Three charges: a lower bound from the local energy, built term by term

Particles 1, 2 and 3 move with masses 1, 1 and 4 and charges −1, −1 and 4, and their centre of mass is at rest. The distances of 1 and 2 from 3 are a and b, and from each other u. Throughout, ∇² stands for Σ∇ᵢ²/mᵢ and ∇f·∇g for Σ∇ᵢf·∇ᵢg/mᵢ, summed over the moving particles. E is the ground-state energy. In units with ħ = 1, in which the Coulomb energy of unit charges at unit distance is 1,
  H = −∇²/2 + V, with V = −4/a − 4/b + 1/u.
A large variational calculation gives E ≈ −10.9365 (computed), and the continuum starts at −6.4. The task is to prove a lower bound without a basis set.

The configurations are |a − b| ≤ u ≤ a + b. The cosines of the triangle's angles at 1, 2 and 3 are c₁ = (a² + u² − b²)/(2au), c₂ = (b² + u² − a²)/(2bu) and c = (a² + b² − u²)/(2ab). The lowest state is unique and has no nodes, so it is a function of a, b and u that is symmetric in a and b. With Δ = ∇²,
  |∇a|² = 5/4, |∇b|² = 5/4, |∇u|² = 2, ∇a·∇b = c/4, ∇a·∇u = c₁, ∇b·∇u = c₂, Δa = 5/(2a), Δb = 5/(2b), Δu = 4/u.

The local energy of φ = exp(−S) is
  W = Hφ/φ = V + ΔS/2 − |∇S|²/2.
For any state ψ of this form, integration by parts gives ⟨ψ|H − W|ψ⟩ = ∫|∇ψ − ψ∇φ/φ|²/2 ≥ 0, so E ≥ inf W (Barta's inequality). Here S must be finite inside the region. It may have cusps, but no kink across a surface, which would add a delta function to W. W is concave in the coefficients of S, so optimizing them is a convex problem with one constraint for each configuration, and only a few constraints are active. Adding a multiple of f to S changes W at the rate Δf/2 − ∇S·∇f. It can raise the best bound by at most its coefficient times the sum of these rates, weighted by the active constraints' Lagrange multipliers. Limits are for ε → 0⁺. Where W diverges, the constraint is that its leading coefficient is not negative, and the rates are those of that coefficient. The rates use the printed coefficients. Multipliers and optimized values are only computed. The multipliers add up to 1, apart from those where W diverges, and negligible ones are left out. “Proved” means that W ≥ the bound, with its denominators cleared, was verified rigorously for all configurations by Bernstein subdivision. Proved bounds are rounded down, and the gaps and their percentages come from the bounds and E as printed.

Start with S = α(a + b) + βu, for which
  W = (5α − 16)/(4a) + (5α − 16)/(4b) + (2β + 1)/u − 5α²/4 − β² − α²c/4 − αβc₁ − αβc₂.
With β = 0 and α = 3.2, E ≥ −15.4 is proved, which leaves a gap of 4.5 to the computed E.
At the optimum, the active constraints are:
  (1) a = 1/ε + 0.5, b = 0.5, u = 1/ε (particle 1 far away, in line on the same side of 3): W → −3α²/2 − β² + 5α/2 − 8, multiplier 1
  (2) a = 0.5 + ε, b = ε, u = 0.5 (particle 2 at 3, in line on the same side of 3): εW → 5α/4 − 4, multiplier 5.7
Constraint (1) lies on a = 1/ε + b, u = 1/ε, where
  W → (5α − 16)/(4b) − 3α²/2 − β².

Each new term comes from a scan of simple ones, with constants sized from the variational wave function. Every candidate in turn is added, with all the coefficients roughly optimized, and one is picked by how much of the gap it closes, with a penalty for a long Δf. The other candidates shown are sampled afterwards, favouring those that gain, but leaving out any that beat it or nearly tie. Pairs of the candidates shown are tried too, though some may be skipped. A pair is kept only if it looks clearly better than those tried that include the term picked and have no tiny coefficient. The search also tries dropping a term that it added earlier, or changing any constant in it. These tries are reported only when they are adopted.

Round 1. About 120 candidates are tried for a term γf, including these:
  f = ab/(0.3 + a + b)², Δf = 5a/(2b(0.3 + a + b)²) + 5b/(2a(0.3 + a + b)²) + c/(2(0.3 + a + b)²) − a(10 + c)/(0.3 + a + b)³ − b(10 + c)/(0.3 + a + b)³ + 3ab(5 + c)/(0.3 + a + b)⁴.
  f = ln(2 + a) + ln(2 + b), Δf = 5/(2a(2 + a)) − 5/(4(2 + a)²) + 5/(2b(2 + b)) − 5/(4(2 + b)²).
  f = au/(5 + a + b + u) + bu/(5 + a + b + u).
  f = ln(0.2 + a) + ln(0.2 + b), Δf = 5/(2a(0.2 + a)) − 5/(4(0.2 + a)²) + 5/(2b(0.2 + b)) − 5/(4(0.2 + b)²).
  f = au/(a + u) + bu/(b + u).
  f = ab/(a + b), Δf = (5a⁴ + a³b + ab³ − abu² + 5b⁴)/(2ab(a + b)³).
  f = au/(0.5 + a + b + u) + bu/(0.5 + a + b + u).
The rates are left out, because not all their weighted sums are reliable.
With all the coefficients optimized again:
  f | best γ | bound
  ab/(0.3 + a + b)² | no gain (meaning under about 1% of what is left to gain)
  ln(2 + a) + ln(2 + b) | 5.1 | −12.2
  au/(5 + a + b + u) + bu/(5 + a + b + u) | no gain
  ln(0.2 + a) + ln(0.2 + b) | 0.42 | −12.8
  au/(a + u) + bu/(b + u) | 0.72 | −13.5
  ab/(a + b) | 0.54 | −13.3
  au/(0.5 + a + b + u) + bu/(0.5 + a + b + u) | no gain
Keep ln(2 + a) + ln(2 + b), so that S = α(a + b) + βu + γ(ln(2 + a) + ln(2 + b)).
With γ = 5, β = 0.4 and α = 0.8, E ≥ −12.27 is proved, which leaves a gap of 1.3.
At the optimum, the active constraint is:
  (1) a = 0.751, b = 0.195, u = 0.698 (67° apart as seen from 3): multiplier 1

Round 2. About 120 candidates are tried for a term δf, including these:
  f = 1/(3 + a + b), Δf = −5/(2a(3 + a + b)²) − 5/(2b(3 + a + b)²) + (5 + c)/(3 + a + b)³.
  f = abu/(5 + a + b + u)³.
  f = (b − u)³/(0.2 + a)² + (a − u)³/(0.2 + b)².
  f = b(a − u)/(0.5 + a + u) + a(b − u)/(0.5 + b + u).
  f = u²/(1 + u), Δf = 12/(1 + u) − 12u/(1 + u)² + 4u²/(1 + u)³.
One more from the sample is left out, because its weighted sum of rates is unreliable.
With all the coefficients optimized again:
  f | rate at (1) | best δ | bound
  1/(3 + a + b) | 0.040 | 4.8 | −12.05
  abu/(5 + a + b + u)³ | 0.0019 | 110 | −12.07
  (b − u)³/(0.2 + a)² + (a − u)³/(0.2 + b)² | −2.5 | −0.076 | −12.04
  b(a − u)/(0.5 + a + u) + a(b − u)/(0.5 + b + u) | 2.1 | 0.21 | −11.89
  u²/(1 + u) | 0.39 | 1.3 | −11.77
Keep u²/(1 + u), so that S = α(a + b) + βu + γ(ln(2 + a) + ln(2 + b)) + δu²/(1 + u).
With δ = 1.2, γ = 6, β = −0.46 and α = 0.4, E ≥ −11.78 is proved, which leaves a gap of 0.84.
At the optimum, the active constraints are:
  (1) a = 0.92, b = 0.26, u = 1.02 (105° apart as seen from 3): multiplier 0.61
  (2) a = 0.62, b = 0.15, u = 0.47 (in line on the same side of 3): multiplier 0.39
  (3) a = 0.5 + ε, b = 0.5, u = ε (particles 1 and 2 together): εW → 2β + 1, multiplier 0.011

Round 3. About 120 candidates are tried for a term ηf, including these:
  f = (a − b)²/(0.3 + u), Δf = 5(a − b)/(a(0.3 + u)) − 5(a − b)/(b(0.3 + u)) + (5 − c)/(0.3 + u) − 4(a − b)²/(u(0.3 + u)²) + 4(a − b)(c₂ − c₁)/(0.3 + u)² + 4(a − b)²/(0.3 + u)³.
  f = ln(0.2 + a² + b²), Δf = 25(3 + 9a² + 9b² + u²)/(1 + 5a² + 5b²)².
  f = (b − u)²/(0.5 + a) + (a − u)²/(0.5 + b).
  f = ln(0.1 + a²) + ln(0.1 + b²), Δf = 15/(2(0.1 + a²)) − 5a²/(0.1 + a²)² + 15/(2(0.1 + b²)) − 5b²/(0.1 + b²)².
With all the coefficients optimized again:
  f | rates at (1), (2), (3) | weighted sum | best η | bound
  (a − b)²/(0.3 + u) | −0.16, −8.8, 0 | −3.5 | −0.13 | −11.46
  ln(0.2 + a² + b²) | −2.3, −1.7, 0 | −2.1 | −0.16 | −11.50
  (b − u)²/(0.5 + a) + (a − u)²/(0.5 + b) | −1.1, 2.7, −4 | 0.34 | no gain
  ln(0.1 + a²) + ln(0.1 + b²) | −0.48, 8.4, 0 | 3.0 | 0.045 | −11.69
Keep (a − b)²/(0.3 + u), so that S = α(a + b) + βu + γ(ln(2 + a) + ln(2 + b)) + δu²/(1 + u) + η(a − b)²/(0.3 + u).
With η = −0.13, δ = 1.06, γ = 4, β = −0.46 and α = 1.2, E ≥ −11.47 is proved, which leaves a gap of 0.53.
At the optimum, the active constraints are:
  (1) a = 0.749, b = 0.282, u = 0.756 (81° apart as seen from 3): multiplier 0.95
  (2) a = 0.201, b = 0.085, u = 0.116 (in line on the same side of 3): multiplier 0.05
  (3) a = ε + ε², b = ε², u = ε (both at 3, in line on the same side of 3): ε²W → 5α/4 + 5γ/8 − 4, multiplier 0.65

Round 4. About 110 candidates are tried for a term ζf, including these:
  f = ln(5 + a + b + u), Δf = 5/(2a(5 + a + b + u)) + 5/(2b(5 + a + b + u)) + 4/(u(5 + a + b + u)) − (9 + c + 4c₁ + 4c₂)/(2(5 + a + b + u)²).
  f = ln(0.5 + a) + ln(0.5 + b), Δf = 5/(2a(0.5 + a)) − 5/(4(0.5 + a)²) + 5/(2b(0.5 + b)) − 5/(4(0.5 + b)²).
  f = ln(0.5 + a + b + u), Δf = 5/(2a(0.5 + a + b + u)) + 5/(2b(0.5 + a + b + u)) + 4/(u(0.5 + a + b + u)) − (9 + c + 4c₁ + 4c₂)/(2(0.5 + a + b + u)²).
  f = 1/(0.3 + a + b), Δf = −5/(2a(0.3 + a + b)²) − 5/(2b(0.3 + a + b)²) + (5 + c)/(0.3 + a + b)³.
  f = ln(0.2 + a) + ln(0.2 + b).
With all the coefficients optimized again:
  f | rates at (1), (2), (3) | weighted sum | best ζ | bound
  ln(5 + a + b + u) | −0.426, 5.41, 0.25 | 0.028 | no gain
  ln(0.5 + a) + ln(0.5 + b) | −2.38, 16.4, 2.5 | 0.18 | 0.24 | −11.43
  ln(0.5 + a + b + u) | −1.7, 30, 2.5 | 1.5 | 0.19 | −11.28
  1/(0.3 + a + b) | 1.9, −19, −14 | −8.2 | −0.035 | −11.33
  ln(0.2 + a) + ln(0.2 + b) | −4.5, 28, 6.3 | 1.2 | 0.048 | −11.41
Keep ln(0.5 + a + b + u), so that S = α(a + b) + βu + γ(ln(2 + a) + ln(2 + b)) + δu²/(1 + u) + η(a − b)²/(0.3 + u) + ζ ln(0.5 + a + b + u).
With ζ = 0.2, η = −0.22, δ = 0.9, γ = 0.7, β = −0.5 and α = 2.46, E ≥ −11.29 is proved, which leaves a gap of 0.35.
The search went further, but those steps are left out, as each gained little or was not proved.

In all, S = 2.46(a + b) − 0.5u + 0.7(ln(2 + a) + ln(2 + b)) + 0.9u²/(1 + u) − 0.22(a − b)²/(0.3 + u) + 0.2 ln(0.5 + a + b + u)
gives E ≥ −11.29. The gap is 7.9% of the first one, and 7.8% of the binding energy. Optimized, all the terms give −11.28, and leaving out one that was added earlier would give:
  without ln(2 + a) + ln(2 + b): −11.36
  without u²/(1 + u): −11.71
  without (a − b)²/(0.3 + u): −11.77